Weighted cluster bounds for the ionic Hubbard model on the Lieb lattice at n = 1/2

Spin-½ electrons move on an infinite two-dimensional lattice with sites A, B and C in each cell. Each cell's bonds, with the far end's cell offset in brackets, are A–B, A–C, B–A(1,0), C–A(0,1). Coordination numbers are 4 for A, and 2 for B and C.

  H = −Σ_bonds t T_ij + Σ_sites [U d_i + ε n_i],

with T_ij = Σ_σ (c†_iσ c_jσ + h.c.), n_i = n_i↑ + n_i↓ and d_i = n_i↑ n_i↓. Here t = 1 and U = 8; ε = −1 on A; ε = 1 on B and C. There are n = 1/2 electrons per site, or 3/2 per cell, and e is the ground-state energy per site. How well do clusters of 2 to 8 sites, and stars, bound e from below?

Bounds are rounded outwards (lower ones down, upper ones up), and levels are rounded down unless marked “about”. Unless stated otherwise, gaps and percentages come from the printed numbers.

Single bonds. Sharing each site's terms equally among its bonds writes H as a sum of two-site operators h.
  4 per cell (1 = A, 2 = B): h = −T_12 + 2 d_1 + 4 d_2 − 0.25 n_1 + 0.5 n_2. Its covalent and two ionic singlets form [[0.25, −√2, −√2], [−√2, 1.5, 0], [−√2, 0, 5]]. With N = 0 to 4 electrons the lowest levels are 0, 0.125 − 0.125√73 ≥ −0.9431, −0.9160, 3.375 − 0.125√185 ≥ 1.6748 and 6.5.
The minima add, so e ≥ 4 × (−0.9431)/3 ≥ −1.2575.

Stars. Give each site its own terms, with μ = 0.5, and half of each of its bonds. Its neighbours then enter through a single orbital 2, with hopping ½√(Σt²).
  A: Σt² = 4 × 1², so h = −T_12 + 8 d_1 − 1.5 n_1, with lowest levels 0, −2, −2.5495, 1.75 − 0.25√185 ≥ −1.6504 and 5 for N = 0 to 4.
  B and C: Σt² = 2 × 1², so h = −√0.5 T_12 + 8 d_1 + 0.5 n_1, with lowest levels 0, −0.5, −0.8206, 4.75 − 0.75√33 ≥ 0.4415 and 9 for N = 0 to 4.
So e ≥ [−2.5495 + 2 × (−0.8206) + 0.5 × 1.5]/3 = −1.1469.

Upper bounds come from trial states. Uncorrelated sites, filled at random so as to minimize just the on-site terms, have energy −1/6. A Hartree–Fock state in a doubled cell (local spins up to 0.34, a net spin of 0.08 per site, densities that differ by up to 0.42 on equivalent sites) gives e ≤ −0.6246. Separate strips holding 15/16 of the bonds, in matrix-product states of bond dimension 120, give e ≤ −0.7352. A gap is the distance from a lower bound to −0.7352, relative to the energy −1/6 + 0.7352 ≈ 0.5685 gained over the uncorrelated sites.

Anderson's clusters. Averaging a ground state over the lattice's symmetries keeps its energy and gives equivalent terms equal means. The equivalent sites are B ~ C. So if a cluster operator h has the same total coefficient, for each type of term, as one cell of H − μ Σ n_i, then 3e − 1.5μ = ⟨h⟩, which is at least the lowest level λ of h over all sectors of particle number and Sᶻ. Each bound has its own best μ, and a cluster's means refer to a mixture of the lowest states of h with the right density. The table gives the lower bound on e when each total is shared equally, and when the shares are optimized. Sites are named by position, so B10 is site B of cell (1,0).
row | sites | shape | bonds | largest sector | equal weights | optimized | gap | seconds
(a) | A00 B00 C00 | path | 2 | 9 | −1.1095 | −1.1095 | 66% | <0.1
(b) | A00 B00 A10 | path | 2 | 9 | −1.1610 | −1.1610 | 75% | <0.1
(c) | B01 C10 A11 B11 | star | 3 | 36 | −1.0800 | −1.0800 | 61% | <0.1
(d) | A00 B00 C00 A01 | path | 3 | 36 | −1.0864 | −1.0458 | 55% | 0.1
(e) | B01 C10 A11 B11 C11 | star | 4 | 100 | −0.9940 | −0.9940 | 46% | <0.1
(f) | A01 B01 C10 A11 B11 C11 | tree | 5 | 400 | −1.0524 | −0.9372 | 36% | 0.5
(g) | B00 B01 A10 B10 C10 A11 B11 | tree | 6 | 1225 | −0.9963 | −0.9506 | 38% | 0.9
(h) | A01 B01 A10 C10 A11 B11 C11 | tree | 6 | 1225 | −1.0231 | −0.9091 | 31% | 1
(i) | A00 B00 C00 A01 B01 A10 C10 A11 | 8-ring | 8 | 4900 | −0.9267 | −0.9267 | 34% | 2
(j) | A01 B01 A10 C10 A11 B11 C11 A12 | tree | 7 | 4900 | −0.9930 | −0.8912 | 27% | 10
With equal weights (f), (g) and (h) each lose to some smaller cluster. Optimized, (h) with 7 sites beats every equal-weight row. At equal size, optimized (j) beats (i) despite having fewer bonds.

Number the sites as listed, from 1. Row (d) has bonds 12 13 34. Its optimized weights, at μ = 0.07, round to
  h = −1.07 T_12 − 1.77 T_13 − 1.16 T_34 + 6.34 d_1 + 1.66 d_4 + 4.18 d_2 + 11.82 d_3 − 0.7 n_1 − 0.37 n_4 + 0.25 n_2 + 1.61 n_3.
With 0, 1, 2, … electrons the lowest levels are about 0.00, −2.19, −3.241, −3.244, −2.56, 0.03, 4.45, 11.66, 25.58. The proved minimum gives e ≥ [−3.2443 + 0.07 × 1.5]/3 ≥ −1.0465. A separate certificate, not shown, has less rounded coefficients, and its own minimum over all particle numbers gives −1.0458.

Row (f) has bonds 12 24 34 45 46. Its optimized weights, at μ = 0.37, round to
  h = −0.66 T_12 − 1.52 T_24 − 1.82(T_34 + T_45 + T_46)/3 − 0.04 d_1 + 8.04 d_4 + 8.94 d_2 + 7.06(d_3 + d_5 + d_6)/3 + 0.22 n_1 − 1.59 n_4 + 1.27 n_2 − 0.01(n_3 + n_5 + n_6)/3.
The levels are about 0.00, −2.63, −3.368, −3.366, −3.363, −3.24, −2.97, −1.50, 0.80, 3.12, 5.76, 12.98, 23.78. The proved minimum gives e ≥ [−3.3681 + 0.37 × 1.5]/3 = −0.9377. A separate certificate with less rounded coefficients gives −0.9372.

Row (h) has bonds 12 25 34 45 56 57. In its certificate, at μ = 0.12, h is the sum over rows of the coefficient times the average of the operators.
operators | equal share | mean at equal shares (uncertified) | optimized coefficient, rounded
T_ij, total −4:
  T_12, T_34 | 1/3 | 0.78 | −0.95
  T_25, T_45 | 1/3 | 0.83 | −2.16
  T_56, T_57 | 1/3 | 0.92 | −0.89
d_i on A, total 8:
  d_1, d_3 | 2/3 | 0.01 | 0.65
  d_5 | 1/3 | 0.14 | 7.35
d_i on B and C, total 16:
  d_2, d_4 | 1/2 | 0.01 | 12.85
  d_6, d_7 | 1/2 | 0.003 | 3.15
n_i on A, total −1.12:
  n_1, n_3 | 2/3 | 0.83 | 0.15
  n_5 | 1/3 | 0.92 | −1.27
n_i on B and C, total 1.76:
  n_2, n_4 | 1/2 | 0.37 | 1.66
  n_6, n_7 | 1/2 | 0.27 | 0.1
The levels are about 0.00, −2.23, −2.82, −2.907, −2.907, −2.78, −2.64, −2.33, −1.48, 0.11, 1.70, 3.57, 9.38, 16.94, 25.28. The proved minimum gives e ≥ [−2.9074 + 0.12 × 1.5]/3 ≥ −0.9092. A separate certificate with less rounded coefficients gives −0.9091. Equal weights let ⟨T_56⟩ exceed ⟨T_12⟩ by 0.14, and the optimum brings both to about 0.76.

Reweighting (h) gains 0.1140, or 40% of its gap at equal weights. By the unrounded bounds of separate runs, reweighting only d_i gives 45% of that gain, only n_i gives 7% and only T_ij gives 3%. Reweighting all but d_i gives 36%, all but n_i gives 54% and all but T_ij gives 66%.

The gap 0.1739 of (h) splits among the terms of H by the difference of their uncertified means:
term | coefficient per site | mean in the bound | in the best trial state | part of the gap
T_ij | −4/3 | 0.759 | 0.615 | 0.192
d_i on A | 8/3 | 0.046 | 0.044 | −0.005
d_i on B and C | 16/3 | 0.005 | 0.004 | −0.005
n_i on A | −1/3 | 0.821 | 0.832 | −0.004
n_i on B and C | 2/3 | 0.340 | 0.334 | −0.004

Result: −0.8912 ≤ e ≤ −0.7352, a gap of 27%. The lower bound comes from row (j), by a separate certificate that is not shown. The best mean-field energy found, −0.6246, is too high by 0.1106 to 0.2666.